Anisotropic chiral Rabi model with a Kerr term: fourth level of a sector

A doublet (σz = ±1, σ₊ = σ₋† = |↑⟩⟨↓|) couples to untruncated oscillators a and b. In units of a's quantum,
H = a†a + b†b + 1.5σz + 0.05a†²a² + 0.6(aσ₊ + a†σ₋) + (b†σ₊ + bσ₋).
Enclose the fourth-lowest eigenvalue E among the states that H connects to |0,1,↓⟩ (no quanta in a, one in b).

Bounds are rounded outwards (lower ones down, upper ones up). Gaps come from the printed numbers.

aσ₊ annihilates |0,1,↓⟩, and b†σ₊ and a†σ₋ alternately generate |0,1,↓⟩, |0,2,↑⟩, |1,2,↓⟩, |1,3,↑⟩, |2,3,↓⟩, …. In this chain d(n) = ⟨n|H|n⟩ and β(n) = ⟨n−1|H|n⟩², counting sites from 0.
|j,j+1,↓⟩: d(2j) = j + (j+1) − 1.5 + 0.05j(j−1) = 0.05j² + 1.95j − 0.5, β(2j) = 0.36j.
|j,j+2,↑⟩: d(2j+1) = j + (j+2) + 1.5 + 0.05j(j−1) = 0.05j² + 1.95j + 3.5, β(2j+1) = j+2.
Thus d = −0.5, 3.5, 1.5, 5.5, 3.6, 7.6, 5.8, 9.8, … and β = 0, 2, 0.36, 3, 0.72, 4, 1.08, 5, ….

For any weight q > 0, a link can lower the energy by at most qψ(n)² + (β/q)ψ(n−1)², by a completed square. So H ≥ diag R, with R(n) = d(n) − q(n) − β(n+1)/q(n+1) and q(0) = 0. For the tail, q(2j) = 0.75j and q(2j+1) = j+2 give
R(2j) = 0.05j² + 1.95j − 0.5 − 0.75j − 1 = 0.05j² + 1.2j − 1.5,
R(2j+1) = 0.05j² + 1.95j + 3.5 − (j+2) − 0.48 = 0.05j² + 0.95j + 1.02.
Beyond site 7, R(n) ≥ R(8) = 4.1 ≥ x = 4.026, so there the pivots of H − x, eliminated inwards by p(n) = d(n) − x − β(n+1)/p(n+1), are at least q(n). From q(8) = 3, rounding down:
p(7): 5.774 − 1.44/3 → 5.294
p(6): 1.774 − 5/5.294 → 0.829
p(5): 3.574 − 1.08/0.829 → 2.271
p(4): −0.426 − 4/2.271 → −2.188
p(3): 1.474 + 0.72/2.188 → 1.803
p(2): −2.526 − 3/1.803 → −4.19
p(1): −0.526 + 0.36/4.19 → −0.441
p(0): −4.526 + 2/0.441 → 0.009
With three negative pivots, Sylvester's law of inertia allows at most three levels below x, so E ≥ 4.026.

Cutting the chain after site 7 can only raise each level (Ritz). At x = 4.029, rounding up:
p(7): 5.771 → 5.771
p(6): 1.771 − 5/5.771 → 0.905
p(5): 3.571 − 1.08/0.905 → 2.378
p(4): −0.429 − 4/2.378 → −2.111
p(3): 1.471 + 0.72/2.111 → 1.813
p(2): −2.529 − 3/1.813 → −4.183
p(1): −0.529 + 0.36/4.183 → −0.442
p(0): −4.529 + 2/0.442 → −0.004
Four are negative, so E < 4.029.

Likewise, with more digits and enough sites to converge, for levels 1 to 5:
level | uncoupled | lower | upper
1 | −0.5 | −0.9667 | −0.9666
2 | 1.5 | 0.7417 | 0.7418
3 | 3.5 | 2.5875 | 2.5876
4 | 3.6 | 4.0276 | 4.0277
5 | 5.5 | 4.5611 | 4.5612
Levels 4 and 5 stay at least 0.533 apart.

Levels 3 to 5 have the mean spacing D ≈ 0.987. Each row is a separate certificate, whose pivots keep more digits than the worked ones.
last site kept | lower (pivots) | upper (chain cut there) | gap/D | time
3 | 1.10 (tail) | 6.17 | 5.1 | 4 ms
4 | 2.55 (tail) | 4.05 | 1.5 | 5 ms
6 | 4.0274 | 4.0289 | 0.0015 | 5 ms
7 | 4.02758 | 4.02781 | 2.3e-4 | 5 ms
9 | 4.0276080 | 4.0276113 | 3.3e-6 | 5 ms
11 | 4.027609192 | 4.027609205 | 1.3e-8 | 3 ms
(tail): set by the least R further out.

The uncertified eigenvector's largest weights are 87.3% on |0,2,↑⟩ and 8.5% on |0,1,↓⟩, with ⟨a†a⟩ ≈ 0.0540, ⟨b†b⟩ ≈ 1.95 and ⟨σz⟩ ≈ 0.783.